Exactly solvable pieces for the spin-5/2 Heisenberg model on a 3/8-depleted simple cubic lattice, J = (1, 1)

Spins 5/2 sit on an infinite simple cubic lattice with 3/8 of its sites removed. Its 3D cell has five sites (A1, A2, B1, B2, C), and B1(0,1,0) is B1 shifted by (0,1,0) cells. Each cell's ten bonds form two symmetry classes:
class 1, J₁ = 1: A1–B1, A1–B1(0,1,0), A1–B2, A1–B2(0,0,−1), A2–B1, A2–B1(0,0,1), A2–B2, A2–B2(0,−1,0) (making sheets)
class 2, J₂ = 1: A1–C, A2–C(−1,0,0) (making three-site paths)
H = Σ J Sᵢ·Sⱼ counts each bond once, with ħ = 1. Bound the ground-state energy per site, e.

Decimal bounds are rounded outwards (lower ones down, upper ones up). Gaps and percentages come from the printed numbers.

Let cₖ be the mean of ⟨S·S⟩ over class k. The classes have 8/5 and 2/5 bonds per site, so e = (8/5)c₁ + (2/5)c₂. An operator inequality on a small piece, averaged over its symmetry copies, constrains c₁ and c₂ in any state. Minimizing e under such constraints gives a lower bound. A piece's sites are numbered as listed, and a sum of spins shares its letter with its quantum number.

Single bonds allow −35/4 ≤ c₁, c₂ ≤ 25/4, so e ≥ −35/2, with the optimum c = (−35/4, −35/4).

Stars.
(a) On the five-arm star {A1, B1, B2, C, B1(0,1,0), B2(0,0,−1)}, K = S₂+…+S₆ and T = S₁+K give S₁·K = (1/2)T(T+1) − (1/2)K(K+1) − 35/8, with minimum −135/4 at (K, T) = (25/2, 10) (next −125/4 at (23/2, 9), then −115/4 at (21/2, 8)). Its bonds 1–2, 1–3, 1–5, 1–6 (class 1) and 1–4 (class 2) give 4c₁ + c₂ ≥ −135/4, which the last optimum's −175/4 violates.
By (a), e = (2/5)(4c₁ + c₂) ≥ −27/2, now at c = (−105/16, −15/2).

Complete multipartite pieces.
(b) On the square {A1, A2, B1, B2} (opposite corners first), K = S₁+S₂, L = S₃+S₄ and T = K+L give K·L = (1/2)T(T+1) − (1/2)L(L+1) − (1/2)K(K+1), with minimum −30 at (K, L, T) = (5, 5, 0) (next −29 at (5, 5, 1)). Its four bonds of class 1 give 4c₁ ≥ −30, which the last optimum's −105/4 satisfies.
They gain nothing, as c = (−105/16, −15/2) still satisfies the one inequality kept for these pieces.

Trial states give upper bounds.
Put B1, B2 and C down and A1 and A2 up in every cell. Then 8 of 8 and 2 of 2 bonds are antiparallel, so c = (−25/4, −25/4) and e ≤ −25/2 = −12.5.
On each antiparallel bond, with i up and j down, now apply exp(−2iθ SˣᵢSʸⱼ), and write s = sin θ, u = cos θ. These gates commute, and a partner of spin S shortens a site's mean spin by u^(2S). Summing 2S over a site's partners gives m = 25 (A1, A2), 20 (B1, B2) and 10 (C). With g = uᵐ⁻¹, a gated bond's ⟨S·S⟩ is multiplied by gᵢgⱼ + s(gᵢ + gⱼ):
  c₁ = −(25/4)u⁴³ − (25/4)su¹⁹ − (25/4)su²⁴
  c₂ = −(25/4)u³³ − (25/4)su⁹ − (25/4)su²⁴
At s = 0.05, c ≈ (−6.5309, −6.6094) and e ≤ −13.0932.

Each row keeps the pieces above it, except in the last column. Gaps run from the exact fractions above to the −13.0932 of the gated state, relative to its magnitude.
pieces added | inequalities kept for these pieces (the strongest for each left side) | e ≥ | gap | e ≥ from these and single bonds
single bonds | 4 | −17.5000 | 34% | −17.5000
stars | 6 | −13.5000 | 3.1% | −13.5000
complete multipartite pieces | 1 | −13.5000 | 3.1% | −15.5000
The last column also rests on:
  for complete multipartite pieces, e = (2/5)c₂ + (2/5)(4c₁) ≥ −7/2 − 12 = −31/2
Of the inequalities kept in all rows together, five aren't printed above, as no bound in the table needs them.

So −13.5000 ≤ e ≤ −13.0932. With e ≤ −13.0932, the inequalities above force −7.500 ≤ c₁ ≤ −5.995; c₂ ≤ −2.733.

Varying J₂ alone also uses:
  2c₂ ≥ −15, from equal weights on the two-arm star {C, A1, A2(1,0,0)}
  4c₁ ≥ −55/2, from equal weights on the four-arm star {A1, B1, B2, B1(0,1,0), B2(0,0,−1)}
The bound is then a broken line:
J₂ | optimal c | e ≥
0 to 1 | (−55/8, −25/4) | −11 − (5/2)J₂
1 to 2 | (−105/16, −15/2) | −21/2 − 3J₂